Weighted clusters for the spin-1/2 Heisenberg model on a six-coordinated tetragonal net, J = (1, 0.3, 0.6)

Spins 1/2 sit on an infinite six-coordinated tetragonal net. Its 3D cell has eight sites (A1 to A8), and A8(−1,1,1) is A8 shifted by (−1,1,1) cells. Each cell's 24 bonds form three symmetry classes:
class 1, J₁ = 1: A1–A8, A1–A8(−1,1,1), A2–A4, A2–A4(−1,−1,0), A3–A5, A3–A5(−1,−1,0), A6–A7, A6–A7(1,−1,−1) (making chains)
class 2, J₂ = 0.3: A1–A2, A1–A2(0,1,0), A3–A8, A3–A8(−1,0,0), A4–A7(1,0,0), A4–A7(0,0,1), A5–A6, A5–A6(0,1,1) (making chains)
class 3, J₃ = 0.6: A1–A7, A1–A7(0,0,1), A2–A3, A2–A3(0,0,1), A4–A5, A4–A5(0,0,1), A6–A8, A6–A8(0,0,−1) (making chains)
H = Σ J Sᵢ·Sⱼ counts each bond once, with ħ = 1. Bound the ground-state energy per site, e.

Bounds are rounded outwards (lower ones down, upper ones up). Unless stated otherwise, gaps and percentages come from the printed numbers.

Let c₁, c₂, c₃ be the means of ⟨S·S⟩ over each class. Then e = c₁ + 0.3 c₂ + 0.6 c₃. Adding angular momenta shows 2c₁ + c₃ ≥ −5/4 on a three-arm star (A1, A7, A8, A8(−1,1,1)), 2c₁ + 2c₂ ≥ −3/2 on a four-arm star (A1, A2, A8, A2(0,1,0), A8(−1,1,1)) and 2c₁ + 2c₃ ≥ −3/2 on a four-arm star (A1, A7, A8, A7(0,0,1), A8(−1,1,1)). Multiplying by 0.1, 0.15 and 0.25 and summing gives e ≥ −0.7250.

Any state bounds e from above. These repeat a unit along the given cell vectors, perhaps with commuting or disjoint gates on top, so that interval arithmetic can evaluate them on the infinite lattice.
optimized unit | repeated by | e ≤
eight unentangled spins | (1,0,0) (0,1,0) (0,0,1) | −0.475 + 10⁻⁶
eight spins with 24 commuting gates exp(−iθSᶻSᶻ), one a bond, in local axes | (1,0,0) (0,1,0) (0,0,1) | −0.5833
two 12-site clusters | (1,0,0) (0,3,1) (0,0,1) | −0.5613
one 16-site cluster joined by four 4-site gates | (1,0,0) (0,2,1) (0,0,1) | −0.5894

For Anderson's cluster bound, spread one cell's total couplings, 8 for c₁, 2.4 for c₂ and 4.8 for c₃, over the matching terms in a cluster, to make an operator W. Averaged over its symmetry copies, ⟨W⟩ = 8e in the ground state, so e ≥ λ/8 for its lowest eigenvalue λ. The weights can be tuned, and other terms added with weights that cancel over equivalent places, since neither changes that average. These are five of 46 clusters tried with tuned weights, each the best trade-off of bound and simplicity in its size range, except IV, picked as a weaker contrast:
I, a class-2 bond with four of its ten neighbours: A1, A2, A3, A7(0,0,1), A4, A8
II, a square with four of its 16 neighbours: A1, A2, A3, A8, A4, A5, A4(−1,−1,0), A5(−1,−1,0)
III, A1 with its six neighbours and four further sites: A1, A7, A7(0,0,1), A2, A2(0,1,0), A8, A8(−1,1,1), A3, A3(0,1,1), A4, A4(−1,0,0)
IV, a hexagon with six of its 22 neighbours: A1, A2, A3, A2(0,0,−1), A1(0,0,−1), A7, A8, A4(0,0,−1), A5, A6, A4, A8(0,0,−1)
V, A1 with its six neighbours and six further sites: A1, A7, A7(0,0,1), A2, A2(0,1,0), A8, A8(−1,1,1), A3, A3(0,1,1), A4, A4(−1,0,0), A6, A6(−1,1,2)

The table has certified lower bounds on e, with the number of free weights in brackets. The gap is from a row's best bound to the best trial state's energy, relative to that energy's magnitude, 0.5894.
cluster | sites | bonds by class | equal weights | tuned weights | added pair terms | added four-site terms | gap | seconds
I | 6 | 2+3+2 | −0.9061 | −0.8623 (1) | −0.8617 (2) | none free | 46% | <0.1
II | 8 | 5+2+3 | −0.8117 | −0.7209 (4) | −0.7208 (6) | −0.7208 (9) | 22% | 0.2
III | 11 | 4+6+4 | −0.7922 | −0.6674 (4) | −0.6612 (10) | −0.6611 (28) | 12% | 2
IV | 12 | 6+5+8 | −0.8291 | −0.8118 (7) | −0.8110 (21) | not run | 38% | 0.9
V | 13 | 6+6+6 | −0.7974 | −0.6663 (6) | −0.6569 (18) | not run | 11% | 3
On V, tuned weights close 63% of the gap from −0.7974 and added pair terms 4.5%. The 11 sites of III beat the 12 of IV by 0.1499.

Number the sites of III from 1 to 11. Each row's terms share its weight evenly.
for | terms | equal weight | mean in a ground state of that W | tuned weight
c₁ | 1–6, 1–7 | 4 | −0.422 | 7.8
c₁ | 4–10, 5–11 | 4 | −0.617 | 0.2
c₂ | 1–4, 1–5 | 0.8 | −0.118 | 2.7
c₂ | 2–11, 3–10 | 0.8 | −0.271 | −0.2
c₂ | 6–8, 7–9 | 0.8 | −0.397 | −0.1
c₃ | 1–2, 1–3 | 2.4 | −0.301 | 4.7
c₃ | 4–8, 5–9 | 2.4 | −0.344 | 0.1
Equal weights let c₁ be −0.617 on 4–10 but −0.422 on the equivalent 1–6. Tuning gives these two terms the weights 0.10 and 3.9, and both means become −0.422 in a mixture of the tuned W's lowest states. For total Sᶻ = 1/2, 3/2, 5/2, 7/2, 9/2, W's lowest levels are −5.3397, −5.3397, −5.3397, −5.3290, −5.3127, and no other sector goes below the least of them. With these rounded weights, interval Cholesky factorization proves W ≥ −5.3398, so e ≥ −0.6675. The table's −0.6674 comes from a separate certificate, with the weights tuned to seven decimals.

That optimum still tells apart operators that the lattice makes equivalent. Added terms equalize the sets (a), (b) and (c) in turn.
set | added terms | mean just before its turn | weight
(a) | S·S on 1–8, 1–9 | 0.177 | −2.3
(a) | S·S on 1–10, 1–11 | 0.196 | 0.5
(a) | S·S on 2–5, 3–4 | 0.231 | 0
(a) | S·S on 4–6, 5–7 | 0.227 | 1.8
(b) | S·S on 2–8, 3–9 | −0.370 | −0.4
(b) | S·S on 6–10, 7–11 | −0.312 | 0.4
(c) | S·S on 2–6, 3–7 | 0.241 | 2.1
(c) | S·S on 2–7, 3–6 | 0.235 | −1.5
(c) | S·S on 8–10, 9–11 | 0.234 | −0.6
The seven earlier weights are now 7.9, 0.1, 3.5, −0.3, −0.8, 5, −0.2. With this rounding, W ≥ −5.2904, so e ≥ −0.6613, a gain of 0.0062. With unrounded weights, the three steps bring 77%, 9% and 15% of the gain (101% in all, owing to rounding). The table's −0.6612 comes from a separate certificate, with the weights tuned to seven decimals.

The best lower bound is the table's entry for V with added pair terms, whose certificate isn't printed. So −0.6569 ≤ e ≤ −0.5894, which is 0.1144 to 0.1819 below the unentangled state's −0.475. Quantum Monte Carlo on 1728 sites at temperature 1/40 gives an uncertified −0.5969 ± 0.0001, 89% of the way from the lower bound to the upper.
uncertified mean | optimum of cluster V | best trial state | difference × coefficient in e
c₁ | −0.4046 | −0.3674 | 0.0372
c₂ | −0.2315 | −0.1851 | 0.0139
c₃ | −0.3047 | −0.2775 | 0.0163
The last column adds up to 0.0674, which differs from cluster V's gap of 0.0675 owing to rounding.

Retuning cluster V, without added terms, at other values of J₂ gives these bounds, beside its uncertified means:
J₂ | e ≥ | c₁ | c₂ | c₃
−0.3 | −0.6707 | −0.43 | 0.20 | −0.30
−0.1 | −0.6320 | −0.43 | 0.19 | −0.30
0.1 | −0.6274 | −0.43 | −0.16 | −0.30
0.5 | −0.7170 | −0.40 | −0.28 | −0.30
0.7 | −0.7757 | −0.38 | −0.31 | −0.29
1.1 | −0.9116 | −0.34 | −0.36 | −0.28
Used as a trial state at another J₂, the original ground state has energy e + (c₂)(J₂ − 0.3), which can't be below that row's bound. Since e ≤ −0.5894, J₂ = 1.1 gives c₂ ≥ (−0.9116 + 0.5894)/0.8 ≥ −0.403 and J₂ = −0.1 gives c₂ ≤ (−0.6320 + 0.5894)/(−0.4) ≤ 0.107.